Four protons and four neutrons in the 0f7/2 shell with a delta force: bounds on the lowest I = 2, T = 0 level

Four protons and four neutrons occupy one j = 7/2 orbit, a finite basis of 16 states, as in the simplest model of ⁴⁸Cr on a ⁴⁰Ca core. In MeV,
H = −2 n₀ − 1.05 n₁ − 0.48 n₂ − 0.49 n₃ − 0.23 n₄ − 0.47 n₅ − 0.12 n₆ − 0.82 n₇,
where n_J counts the pairs of angular momentum J = 0, …, 7 (isospin 1 for even J, 0 for odd). The pair energies are those of an attractive contact force, scaled and rounded. Bound E, the lowest of the 13 levels with total spin I = 2 and isospin T = 0.

Bounds are rounded outwards (lower ones down, upper ones up), and the certificate's collected terms down. Gaps and percentages come from the printed numbers.

⟨H⟩ depends only on the mean n_J ≥ 0, so minimizing it under any conditions that every state obeys bounds E from below. There are 8·7/2 = 28 pairs, so E ≥ 28·(−2) = −56. Written as a sum over pairs, T² fixes Y = n₀ + n₂ + n₄ + n₆ at T(T + 1)/2 + 3·8·6/8 = 18. Likewise I² fixes X = 2 n₁ + 6 n₂ + 12 n₃ + 20 n₄ + 30 n₅ + 42 n₆ + 56 n₇ at I(I + 1) + 8·6·j(j + 1) = 6 + 756 = 762. These sum rules give −35.16, at n₀ = 277/21, n₆ = 101/21 and n₇ = 10.

The square of the rank-k multipole operator (k = 2, …, 7) can't be negative. Recoupled into pairs, it is G_k = 8 + 2 Σ R_k(J) n_J ≥ 0, with R_k(J) = −8(−1)^J{7/2 7/2 J; 7/2 7/2 k} (a 6j symbol). The isovector one (k ≥ 1) is G′_k = 24 + 2 (Σ_(J even) − 3 Σ_(J odd)) R_k(J) n_J ≥ 0. The SO(5) quasi-spin Casimir gives n₀ = [(8 − v)(14 − v)/4 + t(t + 1)]/8 at seniority v and reduced isospin t. State counting allows (v, t) = (2, 1), (4, 2), (4, 0), (6, 1) and (8, 0), with n₀ = 5/2, 2, 5/4, 3/4 and 0, so n₀ ≤ 5/2.

Of these 14 inequalities the minimum violates eight. Each step imposes the violated one that raises the bound most. Only the closest runners-up are named, and bounds come from the unrounded minima.
1. Imposing n₀ ≤ 5/2 gives E ≥ −19.55, at n₀ = 5/2, n₂ = 449/36, n₆ = 109/36 and n₇ = 10. In its place, G₇ (which was −18) would give −25.40, G₅ (which was −19) would give −26.55 and G′₁ (which was −46) would give −27.85.
2. G′₁ = 24 − (126 n₀ − 354 n₁ + 102 n₂ − 234 n₃ + 46 n₄ − 18 n₅ − 42 n₆ + 294 n₇)/63 is −45.8 there. Imposing G′₁ ≥ 0 gives E ≥ −18.52, at n₀ = 5/2, n₁ ≈ 3.34, n₂ = 179/24, n₆ = 193/24 and n₇ ≈ 6.66. In its place, G₇ (which was −8.7) would give −18.65.
3. G′₇ = 24 − (12870 n₀ + 30030 n₁ + 6006 n₂ + 8190 n₃ + 910 n₄ + 630 n₅ + 30 n₆ + 6 n₇)/6435 is −3.6 there. Imposing G′₇ ≥ 0 gives E ≥ −17.78, at n₀ = 5/2, n₁ ≈ 2.18, n₂ = 179/24, n₃ ≈ 1.42, n₆ = 193/24 and n₇ ≈ 6.39. In its place, G₃ (which was −7.3) would give −17.92.
4. G₃ = 8 − (462 n₀ + 286 n₁ + 22 n₂ − 186 n₃ − 202 n₄ + 6 n₅ + 238 n₆ − 98 n₇)/231 is −4.84 there. Imposing G₃ ≥ 0 gives E ≥ −17.68, at n₀ = 5/2, n₁ ≈ 2.83, n₂ ≈ 4.61, n₃ ≈ 0.631, n₄ ≈ 4.66, n₆ ≈ 6.23 and n₇ ≈ 6.54.
5. G′₂ = 24 + (210 n₀ − 510 n₁ + 98 n₂ − 30 n₃ − 70 n₄ + 330 n₅ − 70 n₆ − 294 n₇)/105 is −6.2 there. Imposing G′₂ ≥ 0 gives E ≥ −17.34, at n₀ = 5/2, n₁ ≈ 2.70, n₂ ≈ 4.32, n₄ ≈ 5.13, n₅ ≈ 1.34, n₆ ≈ 6.05 and n₇ ≈ 5.96.
Now all 14 hold, and G′₇ is no longer tight. For a certificate, subtract the conditions with rounded multipliers, collect terms, and give all 28 pairs the lowest coefficient:
H ≥ H − 1.247 (5/2 − n₀) − 0.07041 G′₁ − 0.1265 G₃ − 0.06006 G′₂ − 0.5412 (Y − 18) − 0.01149 (X − 762)
≥ 11.2362 − 1.0205 n₀ − 1.0203 n₁ − 1.0202 n₂ − 0.9741 n₃ − 1.0202 n₄ − 1.0203 n₅ − 1.0204 n₆ − 1.0204 n₇
≥ 11.2362 − 28·1.0205 ≥ −17.34.
Leaving out one group at a time, the linear program falls to −18.43 without the G′_k, to −18.30 without seniority and to −17.78 without the odd-rank G_k, and can spare the even-rank G_k.

Trial states in this sector bound E from above. One of greatest G₂, with n_J ≈ 2.14, 1.30, 4.63, 1.89, 4.56, 1.70, 6.67, 5.12, gives E ≤ −15.63. The best I = 2, T = 0 vector in 361 determinants (20 ms), with n_J ≈ 2.43, 1.21, 4.21, 1.73, 4.74, 2.11, 6.63, 4.95, gives E ≤ −15.92. The best vector's excess of 1.42 MeV over −17.34 comes from the certificate's terms (multiplier times value in the unrounded state), led by 0.06006·11.6 for G′₂ (49%), 0.07041·4.06 for G′₁ (20%), 0.1265·1.99 for G₃ (18%), 1.247·0.0746 for (5/2 − n₀) (7%) and 0.0464·1.73 for n₃ (6%).

For O of the form a†a†a† (T1) or a†a†a (T2), the three-body terms of O†O + OO† ≥ 0 cancel, which leaves 37 matrix conditions on the n_J, of size ≤ 8. Step 5 violates 22, above all T1 at rank 1/2 and isospin 1/2. That one implies −17 n₀ − 17 n₁ − 17 n₂ + 197 n₃ + 38 n₄ − 17 n₅ − 17 n₆ − 17 n₇ ≥ 0, where step 5 has −194, and this cut alone gives −17.28. With all 37, a minimum (uncertified) has n_J ≈ 2.50, 1.68, 4.28, 1.32, 4.55, 1.79, 6.68, 5.22.
conditions | E ≥ | gap | time
sum rules | −35.16 | 472% | <1 ms
linear program | −17.34 | 35% | 1 ms
+ T1 | −16.60 | 17% | 20 ms
+ T2 | −16.43 | 13% | 40 ms
Gaps to the upper bound are shares of the 4.08 MeV of binding below −11.84, the mean energy of all T = 0 states. So −16.43 ≤ E ≤ −15.92 MeV, with the lower bound from the T2 row, whose own certificate isn't printed.

Adding ⟨H⟩ ≤ −15.92 and extremizing each n_J encloses its mean in the true lowest state.
J | linear program | + T1, T2
0 | 1.36 to 2.50 | 2.11 to 2.50
1 | 0.12 to 3.27 | 0.90 to 2.09
2 | 2.08 to 7.86 | 2.90 to 5.10
3 | 0.00 to 3.96 | 0.65 to 2.72
4 | 0.81 to 8.34 | 3.81 to 6.51
5 | 0.00 to 4.55 | 1.21 to 3.14
6 | 4.70 to 8.46 | 5.89 to 7.36
7 | 3.97 to 6.36 | 4.41 to 5.27
An average state of this isospin has n₀ = 9/14, so the lowest one has at least 3.2 times as many J = 0 pairs.